Spectral gap of a quantum graph with 13 vertices and 17 wires

The wires are AC, HJ of length 1; AI, BD, BF, CJ, CK, DE, DG, EF, GI, HI of length 2; AB, EH, FI, GL, JM of length 4. The Hamiltonian is −d²/dx², with ψ continuous and outgoing slopes that add up to zero at each vertex, so λ₁ = 0. Bound the gap λ₂. Then enclose the next levels.

Bounds are rounded outwards (lower ones down, upper ones up). Percentages and ratios come from the printed bounds.

Cutting CK, GL or JM disconnects the graph, so rearrangement compares it only with an interval of the same length 42 (Nicaise): λ₂ ≥ π²/1764 ≥ 0.00559.

From above, take ψ linear on each wire, with A = 2, B = −2, C = 4, D = −3, E = −2, F = −2, G = −4, H = 3, I = 0, J = 5, K = 4, L = −9, M = 11.

wire | ℓ | ∫ψ′² | ∫ψ | ∫ψ²
AB | 4 | 4 | 0 | 16/3
AC | 1 | 4 | 3 | 28/3
AI | 2 | 2 | 2 | 8/3
BD | 2 | 1/2 | −5 | 38/3
BF | 2 | 0 | −4 | 8
CJ | 2 | 1/2 | 9 | 122/3
CK | 2 | 0 | 8 | 32
DE | 2 | 1/2 | −5 | 38/3
DG | 2 | 1/2 | −7 | 74/3
EF | 2 | 0 | −4 | 8
EH | 4 | 25/4 | 2 | 28/3
FI | 4 | 1 | −4 | 16/3
GI | 2 | 8 | −4 | 32/3
GL | 4 | 25/4 | −26 | 532/3
HI | 2 | 9/2 | 3 | 6
HJ | 1 | 4 | 4 | 49/3
JM | 4 | 9 | 32 | 268
all | 42 | 51 | 4 | 649

With its mean removed, λ₂ ≤ 51/(649 − 4²/42) = 1071/13621 ≤ 0.07863.

On all such functions, ∫ψ′² − 0.075∫ψ² has the diagonal (1.575, 1.05, 1.875, 1.35, 1.05, 1.05, 1.05, 1.575, 1.5, 1.575, 0.45, 0.15, 0.15) and the off-diagonals −1.0125 for ℓ = 1, −0.525 for ℓ = 2 and −0.3 for ℓ = 4. Of its pivots 1.58, 0.993, 1.19, 1.06, 0.791, 0.125, −0.328, 3.02, 6.63, 1.02, 0.238, 0.075, 0.014, one is negative, so these functions' gap exceeds 0.075. The rest of a general ψ vanishes at the vertices, adds its energy without a cross term, and costs at least π²/16. By Cauchy–Schwarz, 1/λ₂ ≤ 1/0.075 + 16/π², so λ₂ ≥ 0.06686. Dividing the wires into equal elements, the same two arguments give:

length | nodes | lower | upper | width/upper | time
1 | 38 | 0.07181 | 0.07235 | 0.75% | 2 ms
1/2 | 80 | 0.07188 | 0.07202 | 0.19% | 8 ms
1/4 | 164 | 0.071902 | 0.071936 | 0.047% | 20 ms
1/8 | 332 | 0.0719071 | 0.0719154 | 0.012% | 90 ms

On a wire of length ℓ, a solution of energy k² is fixed by its end values, which allows an exact count. The number of levels below k² is Σ⌊kℓ/π⌋ plus the number of negative Gaussian pivots of the vertex matrix with diagonal Σ cot kℓ and off-diagonals −1/sin kℓ.

Here every kℓ is below π, so only the pivots count.

k | pivots, A to M | count
0.26815 | 5.87, 3.69, 4.43, 3.97, 2.94, 0.449, −1.38, 11.0, 24.0, 3.79, 0.893, 0.251, 0.00010 | 1
0.26816 | 5.87, 3.69, 4.43, 3.97, 2.94, 0.448, −1.38, 11.0, 23.9, 3.79, 0.893, 0.251, −2.9×10⁻⁵ | 2

The count alone gives 0.0719044 ≤ λ₂ ≤ 0.0719098, and its lower bound is 13 times the first one. The elements' best lower bound is sharper, so in all 0.0719071 ≤ λ₂ ≤ 0.0719098.

The same count encloses the next levels, here beside Friedlander's lower bound (nπ/84)² and the levels ((n − 1)π/42)² of an interval, which are no bound in general.

n | Friedlander | interval | lower | upper
3 | 0.0125 | 0.0224 | 0.1077 | 0.1078
4 | 0.0223 | 0.0504 | 0.1645 | 0.1646
5 | 0.0349 | 0.0895 | 0.2467 | 0.2468
6 | 0.0503 | 0.140 | 0.3031 | 0.3033
7 | 0.0685 | 0.201 | 0.3860 | 0.3861
8 | 0.0895 | 0.274 | 0.4214 | 0.4215
9 | 0.113 | 0.358 | 0.6168 | 0.6169
10 | 0.139 | 0.453 | 0.8067 | 0.8068
11 | 0.169 | 0.560 | 0.8820 | 0.8821
12 | 0.201 | 0.677 | 1.021 | 1.023